Raising a lower bound with T1 and T2 operators, a few at a time: one C–H σ bond and one C–Se π bond of selenoformaldehyde with its C–H3 and C–H4 bonds stretched to 1.25 Å

Selenoformaldehyde (CH₂Se, SMILES C=[Se]), with its C–H3 and C–H4 bonds stretched from 1.08 to 1.25 Å. Bond lengths in Å: C–Se 1.74. We keep 4 electrons in 4 localized RHF/def2-SVP orbitals, and freeze the other 38. Filled in the mean field: 1 = σ(C–H3), 2 = π(C–Se). Empty: 3 = π*(C–Se), 4 = σ*(C–H3).

Let a_p and b_p remove an up and a down electron from orbital p, and E_pq = a_p†a_q + b_p†b_q. Then H = Σ h_pq E_pq + ½ Σ (pq|rs) (E_pq E_rs − δ_qr E_ps) is defined by these rounded integrals, with h_pq = h_qp and (pq|rs) = (qp|rs) = (rs|pq). Any others are set to zero. That can drop small repulsion integrals, apart from their mean field, which we add to h. With that and the rounding, this H is only a model of the active space. Energies are in millihartree.
h11 = −1929, h22 = −1379, h33 = −1304, h44 = −1225, h14 = −127, h23 = −233
(11|11) = 653, (11|22) = 312, (11|33) = 382, (11|44) = 602, (22|22) = 378, (22|33) = 381, (22|44) = 308, (33|33) = 432, (33|44) = 378, (44|44) = 606
(12|12) = 13, (13|13) = 26, (14|14) = 155, (23|23) = 115, (24|24) = 8, (34|34) = 19
(11|14) = 14, (11|23) = 120, (22|14) = 61, (22|23) = 12, (33|14) = 93, (33|23) = 68, (44|14) = −6, (44|23) = 115
(12|13) = 18, (12|24) = 8, (12|34) = 13, (13|24) = 12, (13|34) = 20, (14|23) = 43, (24|34) = 12

E₀ is the lowest energy of this finite-basis H for N↑ = 2 up and N↓ = 2 down electrons. Write u_p = a_p†a_p and d_p = b_p†b_p for the occupations. ⟨H⟩ is linear in the moments, the expectation values of normal-ordered products, which make up the reduced density matrices (RDMs). As H is real, we can take the state to be real, so that a product and its adjoint have the same moment. We also average every state over exchanging up and down, so that ⟨d1⟩ = ⟨u1⟩ and so on. Minimizing ⟨H⟩ over all values of the moments that meet a chosen set of necessary conditions is a semidefinite program, and gives a lower bound (the variational 2-RDM method, or bootstrap).

The N-representability conditions that we impose are:
- Sum rules: ⟨(N↑ − 2)X⟩ = ⟨(N↓ − 2)X⟩ = 0, where X is 1, a_p†a_q or b_p†b_q.
- The square O†O has ⟨O†O⟩ ≥ 0 for every real combination O of the operators in a chosen basis, so that their moment matrix ⟨A†B⟩ is positive semidefinite. It has a block for each way of changing N↑ and N↓, up to exchanging them: a†a (with b†b and 1), a†b, aa, ba, a†a†, a†b†, a and a†. Complete blocks give the P (pair), Q (hole pair) and G (particle–hole) conditions.

For a cubic operator O, the three-body terms cancel in the anticommutator {O†, O} = O†O + OO†, which we take as its square. So ⟨{O†, O}⟩ ≥ 0 is one more condition on the same moments (Erdahl). Cubic operators in the basis get blocks of their own, with entries ⟨{A†, B}⟩. The blocks are a†aa (with b†ba) and b†aa, which if complete give the T2 condition, and aaa and baa, which give T1. As in the T2′ condition, block a†aa can also take linear operators L′ and L″, through ⟨(O + L′)†(O + L′) + (O + L″)(O + L″)†⟩ ≥ 0.

This H is small enough to diagonalize, so we do that first. To make a trial state, we take the main kets of the exact lowest state, and optimize and round their amplitudes. This trial state, which we don't normalize, gives an upper bound. In its kets, pq creates the singlet pair a_p†b_q† + a_q†b_p†, and pp creates a_p†b_p†.
ψ = 500|11 22⟩ − 121|11 33⟩ − 56|22 44⟩ + 20|11 23⟩ + 15|33 44⟩ + 13|12 34⟩ − 9|22 33⟩ − 5|14 23⟩ + 5|14 33⟩ − 4|14 22⟩ − 2|23 44⟩
Its energy is U ≈ −4412.671, and its correlation energy, counted from its first ket, is 50. The orbitals hold 1.97, 1.88, 0.12 and 0.03 electrons. By the gap we mean U minus the lower bound, and by a gain or loss a rise or fall of the lower bound. We also use E₀ to judge our progress and decide when to stop.

We start with every linear and quadratic operator in the basis. The bound is then −4414.899.

At each step we look for single operators or small groups that would rule out the current minimizer, and shortlist them, mainly by cheap estimates that use ψ. We try each candidate by solving again, and keep the one that raises the bound most per operator. Those that we show or work through are picked afterwards: the winner, and a sample that favours large gains and violations. Choices are made before rounding, and ties or very near ties are broken arbitrarily. Gains, losses and computed bounds follow from the rounded gaps, so a very small gain or loss shows as zero. Moments, matrix entries, weights and other diagnostics are each rounded from unrounded values, so they can disagree in the last digits, or show as zero when small. Numbers are computed in floating point unless they are called proved. Proved bounds are rounded outwards, and the windows between them come from the printed numbers, as do percentages. By the minimizer we mean the optimal moments, taken near their analytic centre if they aren't unique.

The dual solution is a certificate: it writes ⟨H⟩ as the bound plus nonnegative terms, such as weighted squares. A term's slack is its value in ψ, so the slacks add up to the gap and show where the bound, or ψ, falls short. In a tight certificate, an operator's square can therefore have a large weight only if the operator nearly annihilates ψ. A certificate's split into squares isn't unique, so squares that we quote in different places can come from different splits. If a square averages to −v at the minimizer, forcing it up to zero should raise the bound by about kv²/2, where k is its stiffness. A new operator often gains more than that, since it allows other squares too. One extra solve gives the stiffness of every square: 1/k = gᵀ(∇²Φ)⁻¹g, where g is the gradient of that average with respect to the independent moments, and Φ = −μ Σ log det is the interior-point solver's barrier, summed over the blocks and scalar inequalities, at the central path's point with μ = gap/200.

Step 1. The gap is 2.228. We try 22 candidates, and show 7.
Slack in each block or other part of the certificate, leaving out any that rounds to zero: a†a 1.40, a†b 0.13, aa 0.08, ba 0.22, a†a† 0.08, a†b† 0.32.
(a) The minimizer has ⟨u4⟩ = 0.0156 (0.0145 in ψ). For A = b4a4a1,
⟨{A†, A}⟩ = 1 − ⟨u1⟩ − 2⟨u4⟩ + ⟨u1u4⟩ + ⟨u1d4⟩ + ⟨u4d4⟩ = −0.00008
So O = A has ⟨{O†, O}⟩ = −0.000080, against 0.00030 in ψ.
Adding b4a4a1 would give the enlarged matrix the lowest eigenvalue −0.000082, whose eigenvector's square has stiffness 680000, which suggests a gain of 0.002. It gains 0.010.
(b) The minimizer has ⟨a1†b3†b4a2⟩ = −0.0112 (−0.0085 in ψ; coefficient 52 in ⟨H⟩, counting every term with this moment) and ⟨a1†b2†b1a2⟩ = 0.0008 (0.0017 in ψ; coefficient 26 in ⟨H⟩). For A = b1†a4a1, B = b2†a4a2 and C = b2†a3a1,
⟨{A†, A}⟩ = ⟨u1⟩ + ⟨u1u4⟩ − ⟨u1d1⟩ − ⟨u1d4⟩ = 0
⟨{A†, B}⟩ = −⟨a1†b2†b1a2⟩ = −0.0008, ⟨{B†, B}⟩ = ⟨u2⟩ + ⟨u2u4⟩ − ⟨u2d2⟩ − ⟨u2d4⟩ = 0.003
⟨{A†, C}⟩ = −⟨a1†b3†b4a2⟩ = 0.0112, ⟨{B†, C}⟩ = ⟨a1†a3†a4a2⟩ = −0.014, ⟨{C†, C}⟩ = ⟨u2⟩ + ⟨u1u3⟩ − ⟨u1d2⟩ − ⟨u2d3⟩ = 0.064
So O = A − 0.6B − 0.3C has ⟨{O†, O}⟩ = −0.0040, against 0.0014 in ψ.
Adding b1†a4a1, b2†a3a1 and b2†a4a2 would give eigenvalue −0.0028 and stiffness 170000, so we expect 0.67. They gain 0.595, and separately they gain 0.000, 0.000 and 0.000.
Gains from other candidates: b1†a4a1 and b2†a3a1 → 0.474; b3†a3a2 and b4†a3a1 → 0.447; b4†a3a2 → 0.010; b3a4a1 and b4a4a2 → 0.447; b1a3a2 and b2a4a2 → 0.474.
We keep b1†a4a1 and b2†a3a1. The new certificate has b2†a3a1 in the square of b1†a4a1 − 0.14 b2†a3a1, with weight 306.

Step 2. The gap is 1.754. We try 23 candidates, and show 7.
(a) The minimizer has ⟨a1†b1†b3a3⟩ = −0.031 (−0.017 in ψ; coefficient 52 in ⟨H⟩) and ⟨u1d4⟩ = 0.0008 (0.0014 in ψ). For A = b1a4a1 and B = b3a4a3,
⟨{A†, A}⟩ = 1 − 2⟨u1⟩ − ⟨u4⟩ + ⟨u1u4⟩ + ⟨u1d1⟩ + ⟨u1d4⟩ = −0.0003
⟨{A†, B}⟩ = ⟨a1†b1†b3a3⟩ = −0.031, ⟨{B†, B}⟩ = 1 − 2⟨u3⟩ − ⟨u4⟩ + ⟨u3u4⟩ + ⟨u3d3⟩ + ⟨u3d4⟩ = 0.93
So O = A + 0.03B has ⟨{O†, O}⟩ = −0.0013, against 0.00013 in ψ.
Adding b1a4a1 and b3a4a3 would give eigenvalue −0.0014 and stiffness 760000, so we expect 0.74. They gain 0.679, and separately they gain 0.025 and 0.000.
(b) The minimizer has ⟨a1†a3†a4a2⟩ = −0.015 (−0.011 in ψ; coefficient −120 in ⟨H⟩) and ⟨a1†b2†b1a2⟩ = 0.0008 (0.0017 in ψ; coefficient 26 in ⟨H⟩). For A = b1†a4a1, B = b2†a4a2 and C = b2†a3a1,
⟨{A†, A}⟩ = ⟨u1⟩ + ⟨u1u4⟩ − ⟨u1d1⟩ − ⟨u1d4⟩ = 0.0013
⟨{A†, B}⟩ = −⟨a1†b2†b1a2⟩ = −0.0008, ⟨{B†, B}⟩ = ⟨u2⟩ + ⟨u2u4⟩ − ⟨u2d2⟩ − ⟨u2d4⟩ = 0.0035
⟨{A†, C}⟩ = −⟨a1†b3†b4a2⟩ = 0.0090, ⟨{B†, C}⟩ = ⟨a1†a3†a4a2⟩ = −0.0150, ⟨{C†, C}⟩ = ⟨u2⟩ + ⟨u1u3⟩ − ⟨u1d2⟩ − ⟨u2d3⟩ = 0.065
So O = A − B − 0.4C has ⟨{O†, O}⟩ = −0.0024, against 0.0032 in ψ.
Adding b2†a4a2 would give eigenvalue −0.0012 and stiffness 83000, so we expect 0.060. It gains 0.121.
Gains from other candidates: b1†a3a2 → 0.463; b1†a3a2 and b2†a4a2 → 0.668; b1†a3a2, b2†a4a2 and b2†a4a3 → 0.782; b2†a4a2 and b2†a4a3 → 0.252; b3†a2a1 → 0.058.
We keep b1†a3a2, which takes two electrons from π(C–Se) and π*(C–Se) and puts one into σ(C–H3). Since b1†a3a2 puts an electron into the nearly full σ(C–H3), and its adjoint puts an electron into the nearly full π(C–Se), both nearly annihilate ψ, and its square averages to only 0.0003 there. The new certificate has b1†a3a2 in the square of b1†a3a2 + 0.08 b2†a3a1 + …, with weight 652.

Step 3. The gap is 1.291. We try 23 candidates, and show 8.
Terms with most slack, taking at most one from each block: the square of u2 + d2 + 0.98 a1†a4 − 2.06 + … with weight 89 has 0.22; the square of a1†b1 − 0.77 a3†b3 − 0.37 a2†b3 + 0.32 a1†b4 + … with weight 44 has 0.14; the square of b1†a4a1 + 0.95 b1†a3a2 − 0.06 b2†a3a1 with weight 300 has 0.11.
(a) The minimizer has ⟨a1†b1†b3a3⟩ = −0.033 (−0.017 in ψ; coefficient 52 in ⟨H⟩). For A = b1†a3a2, B = b2†a3a1 and C = b3†a2a1,
⟨{A†, A}⟩ = ⟨u1⟩ − ⟨u1d2⟩ − ⟨u1d3⟩ + ⟨u2u3⟩ = 0.0005
⟨{A†, B}⟩ = −⟨a1†b1†b2a2⟩ = −0.0054, ⟨{B†, B}⟩ = ⟨u2⟩ + ⟨u1u3⟩ − ⟨u1d2⟩ − ⟨u2d3⟩ = 0.063
⟨{A†, C}⟩ = ⟨a1†b1†b3a3⟩ = −0.0329, ⟨{B†, C}⟩ = −⟨a2†b2†b3a3⟩ = 0.227, ⟨{C†, C}⟩ = ⟨u3⟩ + ⟨u1u2⟩ − ⟨u1d3⟩ − ⟨u2d3⟩ = 0.93
So O = A − 0.3B + 0.1C has ⟨{O†, O}⟩ = −0.0015, against 0.0010 in ψ.
Adding b3†a2a1 would give eigenvalue −0.0015 and stiffness 110000, so we expect 0.12. It gains 0.277.
(b) The minimizer has ⟨a1†a3†a4a2⟩ = −0.015 (−0.011 in ψ; coefficient −120 in ⟨H⟩) and ⟨u2u4⟩ = 0.0113 (0.0129 in ψ). For A = b2†a4a2, B = b1†a4a1 and C = b2†a3a1,
⟨{A†, A}⟩ = ⟨u2⟩ + ⟨u2u4⟩ − ⟨u2d2⟩ − ⟨u2d4⟩ = 0.0027
⟨{A†, B}⟩ = −⟨a1†b2†b1a2⟩ = −0.0010, ⟨{B†, B}⟩ = ⟨u1⟩ + ⟨u1u4⟩ − ⟨u1d1⟩ − ⟨u1d4⟩ = 0.0012
⟨{A†, C}⟩ = ⟨a1†a3†a4a2⟩ = −0.0152, ⟨{B†, C}⟩ = −⟨a1†b3†b4a2⟩ = 0.0087, ⟨{C†, C}⟩ = ⟨u2⟩ + ⟨u1u3⟩ − ⟨u1d2⟩ − ⟨u2d3⟩ = 0.063
So O = A − 0.7B + 0.3C has ⟨{O†, O}⟩ = −0.0024, against 0.0024 in ψ.
Adding b2†a4a2 would give eigenvalue −0.0019 and stiffness 78000, so we expect 0.14. It gains 0.205.
(c) The minimizer has ⟨u3d4⟩ = 0.0055 (0.0028 in ψ). For A = b4†a3a2,
⟨{A†, A}⟩ = ⟨u4⟩ + ⟨u2u3⟩ − ⟨u2d4⟩ − ⟨u3d4⟩ = −0.00042
So O = A has ⟨{O†, O}⟩ = −0.00042, against 0.00030 in ψ.
Adding b4†a3a2 would give eigenvalue −0.00042 and stiffness 430000, so we expect 0.038. It gains 0.047.
Gains from other candidates: b2†a4a2 and b2†a4a3 → 0.319; b2†a4a2 and b3†a4a2 → 0.341; b3†a3a1 → 0.027; b1a3a1, b3a4a1 and b1a4a2 → 0.308; b1a3a1 and b1a4a2 → 0.207.
We keep b3†a2a1, which takes two electrons from σ(C–H3) and π(C–Se) and puts one into π*(C–Se).

Step 4. The gap is 1.014. We try 23 candidates, and show 11.
(a) The minimizer has ⟨u2u4⟩ = 0.0116 (0.0129 in ψ) and ⟨a1†a3†a4a2⟩ = −0.0146 (−0.0115 in ψ; coefficient −120 in ⟨H⟩). For A = b2†a4a2, B = b2†a3a1 and C = b3†a4a2,
⟨{A†, A}⟩ = ⟨u2⟩ + ⟨u2u4⟩ − ⟨u2d2⟩ − ⟨u2d4⟩ = 0.0030
⟨{A†, B}⟩ = ⟨a1†a3†a4a2⟩ = −0.0146, ⟨{B†, B}⟩ = ⟨u2⟩ + ⟨u1u3⟩ − ⟨u1d2⟩ − ⟨u2d3⟩ = 0.064
⟨{A†, C}⟩ = ⟨a2†a3⟩ − ⟨d2a2†a3⟩ − ⟨d4a2†a3⟩ = −0.0106, ⟨{B†, C}⟩ = 0, ⟨{C†, C}⟩ = ⟨u3⟩ + ⟨u2u4⟩ − ⟨u2d3⟩ − ⟨u3d4⟩ = 0.064
So O = A + 0.2B + 0.2C has ⟨{O†, O}⟩ = −0.0020, against 0.00060 in ψ.
Adding b2†a4a2 and b3†a4a2 would give eigenvalue −0.0028 and stiffness 140000, so we expect 0.55. They gain 0.334, and separately they gain 0.165 and 0.014.
(b) The minimizer has ⟨a1†a3†a4a2⟩ = −0.0146 (−0.0115 in ψ; coefficient −120 in ⟨H⟩) and ⟨u2u4⟩ = 0.0116 (0.0129 in ψ). For A = b2†a4a2, B = b1†a3a2 and C = b2†a3a1,
⟨{A†, A}⟩ = ⟨u2⟩ + ⟨u2u4⟩ − ⟨u2d2⟩ − ⟨u2d4⟩ = 0.0030
⟨{A†, B}⟩ = −⟨a1†b4†b3a2⟩ = 0.0004, ⟨{B†, B}⟩ = ⟨u1⟩ − ⟨u1d2⟩ − ⟨u1d3⟩ + ⟨u2u3⟩ = 0.0005
⟨{A†, C}⟩ = ⟨a1†a3†a4a2⟩ = −0.0146, ⟨{B†, C}⟩ = −⟨a1†b1†b2a2⟩ = −0.0056, ⟨{C†, C}⟩ = ⟨u2⟩ + ⟨u1u3⟩ − ⟨u1d2⟩ − ⟨u2d3⟩ = 0.064
So O = A + 0.8B + 0.3C has ⟨{O†, O}⟩ = −0.0017, against 0.0022 in ψ.
Adding b2†a4a2 would give eigenvalue −0.0016 and stiffness 120000, so we expect 0.15. It gains 0.165.
Gains from other candidates: b1†a3a1, b1†a4a2 and b3†a3a2 → 0.233; b2†a2a1 → 0.056; b2†a4a1 → 0.001; b2†a4a2 and b2†a4a3 → 0.321; b2†a4a2 and b3†a3a1 → 0.306; b3†a3a1 → 0.050; b4†a3a2 → 0.078; b1a3a1, b3a4a1 and b1a4a2 → 0.233; b1a3a1 and b1a4a2 → 0.136.
We keep b2†a4a2 and b3†a4a2. The new certificate has b3†a4a2 in the square of b2†a4a2 − 0.78 b1†a4a1 + 0.52 b2†a3a1 + 0.17 b3†a4a2 + …, with weight 125, and its cross terms with b3†a4a2 supply 32 of the coefficient 72 of ⟨a1†b2†b1a3⟩ in ⟨H⟩.

Step 5. The gap is 0.680. We try 22 candidates, and show 9.
Slack by part: a†a 0.43, a†b 0.06, ba 0.09, a†b† 0.04, b†aa 0.06.
(a) The minimizer has ⟨a1†b3†b1a3⟩ = −0.0012 (−0.0005 in ψ; coefficient 52 in ⟨H⟩) and ⟨u1d3⟩ = 0.0559 (0.0565 in ψ). For A = b1a4a3, B = b3a4a1 and C = b2a4a1,
⟨{A†, A}⟩ = 1 − ⟨u1⟩ − ⟨u3⟩ − ⟨u4⟩ + ⟨u1d3⟩ + ⟨u1d4⟩ + ⟨u3u4⟩ = −0.0001
⟨{A†, B}⟩ = ⟨a1†b3†b1a3⟩ = −0.0012, ⟨{B†, B}⟩ = 1 − ⟨u1⟩ − ⟨u3⟩ − ⟨u4⟩ + ⟨u1u4⟩ + ⟨u1d3⟩ + ⟨u3d4⟩ = 0.0013
⟨{A†, C}⟩ = ⟨a1†b2†b1a3⟩ = −0.0008, ⟨{B†, C}⟩ = −⟨a2†a3⟩ + ⟨d1a2†a3⟩ + ⟨d4a2†a3⟩ = −0.0004, ⟨{C†, C}⟩ = 1 − ⟨u1⟩ − ⟨u2⟩ − ⟨u4⟩ + ⟨u1u4⟩ + ⟨u1d2⟩ + ⟨u2d4⟩ = 0.001
So O = A + 0.6B + 0.4C has ⟨{O†, O}⟩ = −0.0017, against 0.00006 in ψ.
Adding b2a4a1, b3a4a1 and b1a4a3 would give eigenvalue −0.0012 and stiffness 200000, so we expect 0.14. They gain 0.105, and separately they gain 0.000, 0.000 and 0.002.
(b) The minimizer has ⟨u3d4⟩ = 0.0036 (0.0028 in ψ). For A = b4†a3a2 and B = b3†a4a2,
⟨{A†, A}⟩ = ⟨u4⟩ + ⟨u2u3⟩ − ⟨u2d4⟩ − ⟨u3d4⟩ = 0.00009
⟨{A†, B}⟩ = −⟨a3†b3†b4a4⟩ = −0.0038, ⟨{B†, B}⟩ = ⟨u3⟩ + ⟨u2u4⟩ − ⟨u2d3⟩ − ⟨u3d4⟩ = 0.065
So O = A + 0.06B has ⟨{O†, O}⟩ = −0.00013, against 0.00031 in ψ.
Adding b4†a3a2 would give eigenvalue −0.00032 and stiffness 780000, so we expect 0.040. It gains 0.078.
(c) The minimizer has ⟨a1†b3†b4a3⟩ = −0.0018 (−0.0011 in ψ; coefficient 80 in ⟨H⟩) and ⟨a1†a3†a4a2⟩ = −0.0127 (−0.0115 in ψ; coefficient −120 in ⟨H⟩). For A = b1†a4a1, B = b3†a3a1 and C = b3†a4a2,
⟨{A†, A}⟩ = ⟨u1⟩ + ⟨u1u4⟩ − ⟨u1d1⟩ − ⟨u1d4⟩ = 0.00105
⟨{A†, B}⟩ = −⟨a1†b3†b4a3⟩ = 0.00181, ⟨{B†, B}⟩ = ⟨u3⟩ + ⟨u1u3⟩ − ⟨u1d3⟩ − ⟨u3d3⟩ = 0.0045
⟨{A†, C}⟩ = −⟨a1†b2†b1a3⟩ = 0.0008, ⟨{B†, C}⟩ = ⟨a1†a3†a4a2⟩ = −0.0127, ⟨{C†, C}⟩ = ⟨u3⟩ + ⟨u2u4⟩ − ⟨u2d3⟩ − ⟨u3d4⟩ = 0.065
So O = A − 0.8B − 0.2C has ⟨{O†, O}⟩ = −0.00075, against 0.00085 in ψ.
Adding b3†a3a1 would give eigenvalue −0.00089 and stiffness 210000, so we expect 0.083. It gains 0.092.
Gains from other candidates: b1†a2a1 → 0.002; b1†a2a1 and b4†a4a2 → 0.054; b2†a2a1 → 0.050; b2†a4a3 → 0.023; b4†a4a1 → 0.032; b4a3a1, b3a4a1 and b1a4a3 → 0.087.
We keep b3†a3a1, which takes two electrons from σ(C–H3) and π*(C–Se) and puts one into π*(C–Se).

Step 6. The gap is 0.588. We try 22 candidates, and show 11.
Terms with most slack: the square of a1†a4 + b1†b4 + 0.82 u2 − 1.7 + … with weight 113 has 0.18; the square of a1†b4 − 0.93 a1†b1 + 0.87 a2†b3 − 0.54 a2†b2 + … with weight 56 has 0.05.
(a) The minimizer has ⟨u3⟩ = 0.05929 (0.05896 in ψ) and ⟨a1†b4†b1a4⟩ = 0.0012 (0.0008 in ψ; coefficient 310 in ⟨H⟩). For A = b1a4a3 and B = b4a3a1,
⟨{A†, A}⟩ = 1 − ⟨u1⟩ − ⟨u3⟩ − ⟨u4⟩ + ⟨u1d3⟩ + ⟨u1d4⟩ + ⟨u3u4⟩ = −0.0002
⟨{A†, B}⟩ = −⟨a1†b4†b1a4⟩ = −0.0012, ⟨{B†, B}⟩ = 1 − ⟨u1⟩ − ⟨u3⟩ − ⟨u4⟩ + ⟨u1u3⟩ + ⟨u1d4⟩ + ⟨u3d4⟩ = 0.0028
So O = A + 0.4B has ⟨{O†, O}⟩ = −0.00071, against 0.000091 in ψ.
Adding b4a3a1 and b1a4a3 would give eigenvalue −0.00064 and stiffness 460000, so we expect 0.094. They gain 0.065, and separately they gain 0.000 and 0.007.
(b) The minimizer has ⟨u3d4⟩ = 0.0032 (0.0028 in ψ). For A = b4†a3a2 and B = b3†a3a1,
⟨{A†, A}⟩ = ⟨u4⟩ + ⟨u2u3⟩ − ⟨u2d4⟩ − ⟨u3d4⟩ = −0.00009
⟨{A†, B}⟩ = −⟨a1†b4†b3a2⟩ = 0.0010, ⟨{B†, B}⟩ = ⟨u3⟩ + ⟨u1u3⟩ − ⟨u1d3⟩ − ⟨u3d3⟩ = 0.004
So O = A − 0.2B has ⟨{O†, O}⟩ = −0.00033, against 0.00022 in ψ.
Adding b4†a3a2 would give eigenvalue −0.00045 and stiffness 470000, so we expect 0.048. It gains 0.074.
Gains from other candidates: b1†a2a1, b2†a4a1 and b3†a3a2 → 0.071; b1†a2a1, b2†a3a2 and b3†a3a2 → 0.077; b1†a2a1 and b3†a3a2 → 0.049; b1†a2a1 and b4†a4a2 → 0.065; b2†a4a3 → 0.011; b3†a4a3 → 0.041; b4a4a1 → 0.000; b4a4a2 and b1a4a3 → 0.037; b1a4a3 → 0.007.
We keep b4†a3a2, which takes two electrons from π(C–Se) and π*(C–Se) and puts one into σ*(C–H3). Since b4†a3a2 takes an electron from the nearly empty π*(C–Se), and its adjoint takes an electron from the nearly empty σ*(C–H3), both nearly annihilate ψ, and its square averages to only 0.0003 there. The new certificate has b4†a3a2 in the square of b1†a3a2 − 0.58 b4†a3a2 − 0.31 b1†a4a1 + 0.09 b2†a3a1 + …, with weight 398, and its cross terms with b4†a3a2 supply −465 of the coefficient −508 of ⟨a1†a4⟩ in ⟨H⟩.

Step 7. The gap is 0.514. We try 22 candidates, and show 10.
(a) The minimizer has ⟨a3†b3†b4a4⟩ = 0.0028 (0.0019 in ψ; coefficient 38 in ⟨H⟩). For A = b4†a3a2, B = b3†a4a2 and C = b2†a4a3,
⟨{A†, A}⟩ = ⟨u4⟩ + ⟨u2u3⟩ − ⟨u2d4⟩ − ⟨u3d4⟩ = 0.00022
⟨{A†, B}⟩ = −⟨a3†b3†b4a4⟩ = −0.00282, ⟨{B†, B}⟩ = ⟨u3⟩ + ⟨u2u4⟩ − ⟨u2d3⟩ − ⟨u3d4⟩ = 0.0664
⟨{A†, C}⟩ = ⟨a2†b2†b4a4⟩ = −0.0031, ⟨{B†, C}⟩ = −⟨a2†b2†b3a3⟩ = 0.227, ⟨{C†, C}⟩ = ⟨u2⟩ − ⟨u2d3⟩ − ⟨u2d4⟩ + ⟨u3u4⟩ = 0.93
So O = A + 0.2B − 0.04C has ⟨{O†, O}⟩ = −0.00015, against 0.000079 in ψ.
Adding b2†a4a3 would give eigenvalue −0.00030 and stiffness 1000000, so we expect 0.045. It gains 0.052.
(b) The minimizer has ⟨u3⟩ = 0.0593 (0.0590 in ψ) and ⟨a1†b4†b1a4⟩ = 0.0012 (0.0008 in ψ; coefficient 310 in ⟨H⟩). For A = b1a4a3 and B = b4a3a1,
⟨{A†, A}⟩ = 1 − ⟨u1⟩ − ⟨u3⟩ − ⟨u4⟩ + ⟨u1d3⟩ + ⟨u1d4⟩ + ⟨u3u4⟩ = 0.00005
⟨{A†, B}⟩ = −⟨a1†b4†b1a4⟩ = −0.00118, ⟨{B†, B}⟩ = 1 − ⟨u1⟩ − ⟨u3⟩ − ⟨u4⟩ + ⟨u1u3⟩ + ⟨u1d4⟩ + ⟨u3d4⟩ = 0.0029
So O = A + 0.4B has ⟨{O†, O}⟩ = −0.00043, against 0.000091 in ψ.
Adding b4a3a1 and b1a4a3 would give eigenvalue −0.00038 and stiffness 810000, so we expect 0.058. They gain 0.051, though neither helps alone.
(c) The minimizer has ⟨u3⟩ = 0.0593 (0.0590 in ψ) and ⟨u3u4⟩ = 0.00075 (0.00103 in ψ). For A = b1a4a3 and B = b4a4a2,
⟨{A†, A}⟩ = 1 − ⟨u1⟩ − ⟨u3⟩ − ⟨u4⟩ + ⟨u1d3⟩ + ⟨u1d4⟩ + ⟨u3u4⟩ = 0.00005
⟨{A†, B}⟩ = ⟨a1†b3†b2a4⟩ = 0.0045, ⟨{B†, B}⟩ = 1 − ⟨u2⟩ − 2⟨u4⟩ + ⟨u2u4⟩ + ⟨u2d4⟩ + ⟨u4d4⟩ = 0.068
So O = A − 0.07B has ⟨{O†, O}⟩ = −0.00025, against 0.00025 in ψ.
Adding b4a4a2 and b1a4a3 would give eigenvalue −0.00025 and stiffness 670000, so we expect 0.021. They gain 0.024, though neither helps alone.
Gains from other candidates: b2†a2a1 → 0.065; b3†a4a3 → 0.032; b4†a4a1 → 0.036; b1a3a1 and b1a4a3 → 0.020; b2a4a1, b3a4a1 and b1a4a3 → 0.062; b3a4a1, b1a4a2 and b1a4a3 → 0.050; b3a4a1 and b1a4a3 → 0.035.
We keep b2†a2a1, which takes two electrons from σ(C–H3) and π(C–Se) and puts one into π(C–Se). To see why b2†a2a1 and b3†a2a1 go together, note that b2†a2a1|11 23⟩ = −b3†a2a1|11 22⟩. These kets have amplitudes 20 and 500 in ψ, so they cancel in b2†a2a1 + 0.04 b3†a2a1. Its square averages to 0.00018 in ψ, against 0.0017 for b2†a2a1 alone. The new certificate has b2†a2a1 in the square of b2†a2a1 + 0.61 b1†a3a2 − 0.43 b3†a3a1 − 0.31 b2†a4a2 + 0.06 b3†a2a1 + …, with weight 141, and its cross terms with b2†a2a1 supply 89 of the coefficient 212 of ⟨u2a1†a4⟩ in ⟨H⟩.

Step 8. The gap is 0.449. We try 22 candidates.
Slack by part: a†a 0.255, a†b 0.052, ba 0.068, a†b† 0.007, b†aa 0.067.
As a check, we then solve for each operator not yet in block b†aa, with these gains: b1†a2a1 → 0.000; b1†a3a1 → 0.000; b1†a4a2 → 0.000; b1†a4a3 → 0.000; b2†a4a1 → 0.000; b2†a3a2 → 0.000; b2†a4a3 → 0.078; b3†a4a1 → 0.000; b3†a3a2 → 0.000; b3†a4a3 → 0.025; b4†a2a1 → 0.000; b4†a3a1 → 0.000; b4†a4a1 → 0.045; b4†a4a2 → 0.000; b4†a4a3 → 0.000.
The best of these is also the best of our candidates. We keep b2†a4a3, which takes two electrons from π*(C–Se) and σ*(C–H3) and puts one into π(C–Se).

Step 9. The gap is 0.371. We try 22 candidates, and show 8.
add | lowest eigenvector of the enlarged matrix | eigenvalue −v | eigenvector's square in ψ | k | kv²/2 | gain
b1†a2a1, b1†a3a1, b3†a3a2 | 0.8 b1†a2a1 + 0.5 b3†a3a2 − 0.3 b1†a3a1 | −0.0011 | 0.00006 | 160000 | 0.10 | 0.060
b1†a2a1, b3†a3a2 | 0.8 b1†a2a1 + 0.5 b3†a3a2 | −0.00056 | 0.00016 | 240000 | 0.038 | 0.031
b1†a3a1, b4†a4a3 | 0.9 b4†a4a3 − 0.3 b1†a3a1 | −0.00031 | 0.000068 | 730000 | 0.035 | 0.026
b3†a4a3 | 0.7 b1†a4a1 − 0.6 b3†a4a3 − 0.2 b3†a3a1 + 0.1 b2†a4a2 + … | −0.00063 | 0.000019 | 290000 | 0.058 | 0.051
b4†a4a1 | 0.7 b4†a4a1 − 0.4 b2†a4a2 − 0.3 b3†a3a1 + 0.3 b1†a4a1 + … | −0.00030 | 0.000007 | 470000 | 0.021 | 0.052
b3a4a1, b1a4a2, b1a4a3 | 0.8 b1a4a3 + 0.5 b3a4a1 + 0.3 b1a4a2 | −0.0011 | 0.00006 | 160000 | 0.10 | 0.060
b3a4a1, b1a4a3 | 0.8 b1a4a3 + 0.5 b3a4a1 | −0.00056 | 0.00016 | 240000 | 0.038 | 0.031
b1a4a2, b1a4a3 | 0.9 b1a4a3 + 0.4 b1a4a2 | −0.00032 | 0.00037 | 250000 | 0.013 | 0.011
We keep b4†a4a1, which takes two electrons from σ(C–H3) and σ*(C–H3) and puts one into σ*(C–H3).

In tables, O combines the new operators, and perhaps some already in the basis, so that its square has a negative average at the minimizer.

Step 10, showing only what we keep:
step | gap | add | O | ⟨{O†, O}⟩ | in ψ | gain
10 | 0.319 | b3†a4a3 | b3†a4a3 − 0.7 b1†a4a1 − 0.04 b2†a4a3 | −0.00054 | 0.00014 | 0.066

Step 11. The gap is 0.253. We try 24 candidates, and show 4.
Gains from some candidates: b1†a4a2, b4†a3a1 and b4†a4a3 → 0.015; b1†a4a2 and b4†a4a3 → 0.001; b1a2a1 and b3a3a2 → 0.015; b4a2a1, b4a3a1 and b4a4a2 → 0.010.
A larger group can help where its members can't. So when progress is slow, we may also add many of a block's operators at once, and repeatedly drop those that the certificate needs least. Of the groups along the way that are small enough for one step (never over 14) and keep over 15% of the gain that the pruning starts with, we take the one that gains most per operator. Blocks that are hardly violated or lack fewer than four operators are left out. A dash means that the operators added gain too little to be worth pruning, or that pruning left no such group. In block a†aa the pruning starts from only 64 of the missing operators.
block | lowest eigenvalue if complete | missing operators | gain from all | group left by pruning | its gain | per operator
a†aa | −0.0013 | 96 | 0.220 | a1†a4a2, a4†a3a1, u4a2, b1†b2a1, b1†b3a1, b1†b4a3, b1†b2a4, b2†b3a3, b3†b2a2, b3†b2a3, d3a3, d4a2, b4†b2a4, b4†b3a4 | 0.043 | 0.0031
b†aa | −0.00084 | 12 | 0.125 | b1†a2a1, b1†a3a1, b1†a4a2, b2†a3a2, b4†a2a1, b4†a4a2 | 0.079 | 0.013
baa | −0.00084 | 24 | 0.125 | b1a3a1, b4a3a1, b2a4a1, b1a4a2, b1a4a3, b4a4a3 | 0.079 | 0.013
We keep b1†a2a1, b1†a3a1, b1†a4a2, b2†a3a2, b4†a2a1 and b4†a4a2.

Steps 12 to 14, showing only what we keep:
step | gap | add | O | ⟨{O†, O}⟩ | in ψ | gain
12 | 0.174 | b3†a3a2 | b2†a3a2 + 0.9 b3†a3a2 + 0.7 b4†a4a2 + 0.5 b1†a3a1 | −0.00049 | 0.000020 | 0.027
13 | 0.147 | b4†a4a3 | (no short one found with round coefficients and a sizeable violation) | – | – | 0.007
14 | 0.140 | b1†a4a3, b3†a4a1, b4†a3a1 | b3†a4a1 − b4†a4a3 + 0.7 b4†a4a2 + 0.16 b4†a3a1 − 0.03 b1†a4a3 | −0.00014 | 0.000033 | 0.008

With 23 operators added, the bound is −4412.803 and the gap is 0.132. We stop here, because little is left to gain in this way.

To judge what completing one block would gain, we can add up kv²/2 over the negative eigenvectors that it would have at the last minimizer:
block | lowest eigenvalue | Σ kv²/2 | gain
a†aa | −0.00087 | 0.077 | 0.099
b†aa | −0.000015 | <0.001 | 0.004
aaa | 0 | 0 | 0.000
baa | −0.000015 | <0.001 | 0.004
Completing every cubic block would leave a gap of 0.033.

The sum-of-squares certificate for the conditions that we chose, rounded to rational numbers and verified in exact arithmetic, proves E₀ ≥ −4412.804. These are some of its main squares:
weight | operator | slack
398 | a2†b2† + 0.23 a3†b3† − 0.1 a2†b3† − 0.1 a3†b2† + … | 0.016
197 | b1†b4 + 0.77 a1†a4 + 0.34 b2†b3 + 0.27 a2†a3 + … | 0.045
545 | b4†a3a2 − 0.37 b3†a3a1 + 0.2 b2†a2a1 + 0.14 b4†a4a1 + … | 0.006
379 | b4†a4a2 + 0.48 b3†a4a1 + 0.42 b1†a2a1 − 0.26 b3†a3a2 + … | 0.003
240 | b4†a4a1 − 0.61 b2†a2a1 + 0.59 b1†a4a1 + 0.43 b3†a3a1 + … | 0.001
165 | b2†a3a2 − 0.52 b1†a3a1 + 0.4 b1†a2a1 + 0.2 b3†a4a1 + … | 0.001
Note that a2†b2†|11 33⟩ = a3†b3†|11 22⟩. These kets have amplitudes −121 and 500 in ψ, so they cancel in a2†b2† + 0.24 a3†b3†. Its square averages to 0.00013 in ψ, against 0.055 for a2†b2† alone.

With the trial state, we have proved −4412.804 ≤ E₀ ≤ −4412.670, a window of 0.134, or 0.27% of ψ's correlation energy. Our earlier diagonalization gave E₀ ≈ −4412.690, so the lower bound is off by 0.114 and the upper by 0.020.